How much frustration a ferromagnet on a modulated face-centred cubic lattice survives, J = (−0.5, −1, J₃)

Spins 1/2 sit on an infinite face-centred cubic lattice with a periodic pattern of couplings. Its 3D cell has two sites (A1, A2), and A2(−1,0,0) is A2 shifted by (−1,0,0) cells. Each cell's twelve bonds form three symmetry classes:
class 1, J₁ = −0.5: A1–A2, A1–A2(−1,0,0), A1–A2(0,−1,0), A1–A2(−1,−1,0) (making sheets)
class 2, J₂ = −1: A1–A2(0,0,−1), A1–A2(−1,0,−1), A1–A2(0,−1,−1), A1–A2(−1,−1,−1) (making sheets)
class 3, J₃ > 0: A1–A1(1,0,0), A1–A1(0,1,0), A2–A2(1,0,0), A2–A2(0,1,0) (making sheets)
H = Σ J Sᵢ·Sⱼ counts each bond once, with ħ = 1. Bound J₃*, the largest J₃ at which the fully polarized state is a ground state.

Bounds are rounded outwards (lower ones down, upper ones up), and a tiny safety margin can shift even round values. Gaps and percentages come from the printed bounds.

Let p₁, p₂, p₃ average the singlet projector Π = 1/4 − S·S by class. A cell's energy exceeds the polarized state's by 2p₁ + 4p₂ − 4J₃p₃. Three spins obey aΠ₁₂ + bΠ₂₃ ≥ Π₁₃/(1/a + 1/b) for a, b > 0, like conductances in series. The path A1–A2(0,0,−1)–A1(1,0,0) spans a class-3 bond. Sharing each ferromagnetic coupling among that path's symmetry copies gives 1/2 to each of its two class-2 bonds. So J₃* ≥ 1/(2 × 2) = 1/4.

To test a magnon, tilt the spins by small angles proportional to u = 1, 0 on A1, A2, changing sign with each step along the first or second axis. A bond's Π is then proportional to (Δu)², and by class Σ(Δu)² is 4 × 1² = 4, 4 × 1² = 4 and 2 × 2² = 8. So J₃* ≤ (0.5 × 4 + 4)/8 = 3/4 = 0.75.

Each of these optimized states lies below the polarized one for J₃ over its entry, by interval arithmetic.
state | J₃* ≤
two magnons over 3000 nearby relative positions, with Bloch phases (0°, 0°, 0°) per cell | 0.702
three magnons over 9000 nearby relative positions, with Bloch phases (180°, 180°, 0°) per cell | 0.727
four magnons over 12000 nearby relative positions, with Bloch phases (0°, 0°, 0°) per cell | 0.737
four unentangled spins, repeated by (1,1,0) (1,−1,0) (0,0,1), with p₃ = 0.50 | 0.751
one 16-site cluster, repeated by (2,0,−1) (1,1,1) (0,2,−1), with p₃ = 0.54 | 0.660
one 16-site cluster joined by four 4-site gates, repeated by (2,−2,0) (1,1,1) (1,1,−1), with p₃ = 0.57 | 0.635

Spread the coefficients of 2p₁ + 4p₂ − 4J₃p₃ over a cluster to make an operator W, perhaps with added terms whose weights cancel over equivalent places. If W ≥ 0, then summing its symmetry copies shows that no state lies below the polarized one, so J₃* ≥ J₃. Here are six of 49 clusters tried with tuned weights, each the best trade-off of bound and simplicity in its size range, except V, picked as a weaker contrast:
I, a triangle with one of its 22 neighbours: A1, A2, A1(1,0,0), A2(0,0,−1)
II, a triangle with five of its 22 neighbours: A1, A2, A1(1,0,0), A2(0,0,−1), A1(0,1,0), A1(1,1,0), A2(1,0,−1), A2(−1,0,−1)
III, a triangle with eight of its 22 neighbours: A1, A1(1,0,0), A2(0,0,−1), A2(0,−1,−1), A2, A2(0,−1,0), A1(0,1,0), A1(1,1,0), A2(0,1,−1), A2(1,0,−1), A2(−1,0,−1)
IV, A1 with its twelve neighbours: A1, A2(0,0,−1), A2(−1,0,−1), A2(0,−1,−1), A2(−1,−1,−1), A1(1,0,0), A1(−1,0,0), A1(0,1,0), A1(0,−1,0), A2, A2(−1,0,0), A2(0,−1,0), A2(−1,−1,0)
V, a class-3 square with nine of its 26 neighbours: A1, A1(1,0,0), A1(1,1,0), A1(0,1,0), A2(0,0,−1), A2(1,0,0), A2(−1,0,0), A2(0,1,0), A2(0,−1,0), A2(1,1,0), A2(1,−1,0), A2(−1,1,0), A2(−1,−1,0)
VI, A1 with its twelve neighbours and one further site: A1, A2, A2(−1,0,0), A2(0,−1,0), A2(−1,−1,0), A1(0,0,1), A1(1,0,0), A1(−1,0,0), A1(0,1,0), A1(0,−1,0), A2(0,0,−1), A2(−1,0,−1), A2(0,−1,−1), A2(−1,−1,−1)
The table has the best J₃ at which a search by Newton's method certified each, to 0.001, with the number of free weights in brackets.
cluster | sites | equal weights | tuned weights | added pair terms | added four-site terms | gap relative to 0.635 | seconds
I | 4 | 0.374 | none free | none free | none free | 41% | <0.1
II | 8 | 0.446 | 0.467 (3) | none free | 0.467 (8) | 26% | 1
III | 11 | 0.469 | 0.511 (13) | 0.512 (23) | not run | 19% | 4
IV | 13 | 0.374 | 0.533 (4) | 0.534 (6) | not run | 16% | 6
V | 13 | 0.166 | 0.374 (2) | 0.429 (5) | not run | 32% | 5
VI | 14 | 0.477 | 0.533 (5) | 0.534 (9) | not run | 16% | 13

At J₃ = 0.53, number the sites of IV from 1 to 13 and share out these weights evenly:
Π, class 1, total 2: 1.3 over 1–10, 1–11, 1–12, 1–13; 0.7 over 6–10, 6–12, 7–11, 7–13, 8–10, 8–11, 9–12, 9–13
Π, class 2, total 4: 2.5 over 1–2, 1–3, 1–4, 1–5; 1.5 over 2–6, 2–8, 3–7, 3–8, 4–6, 4–9, 5–7, 5–9
Π, class 3, total −2.12: −1.2 over 1–6, 1–7, 1–8, 1–9; −0.62 over 2–3, 2–4, 3–5, 4–5; −0.3 over 10–11, 10–12, 11–13, 12–13
Interval Cholesky factorization proves W ≥ 0.0053 outside the polarized multiplet, where it vanishes, so J₃* ≥ 0.53. The table's 0.533 comes from a separate certificate at that J₃, with the weights tuned to seven decimals.

The best lower bound is the table's entry for IV with added pair terms, whose certificate isn't printed. So 0.534 ≤ J₃* ≤ 0.635. Cluster IV closes 74% of the distance from 0.25 to 0.635. The softest single magnon found would put the threshold at 0.750, which the state of one 16-site cluster joined by four 4-site gates proves too high by at least 0.115.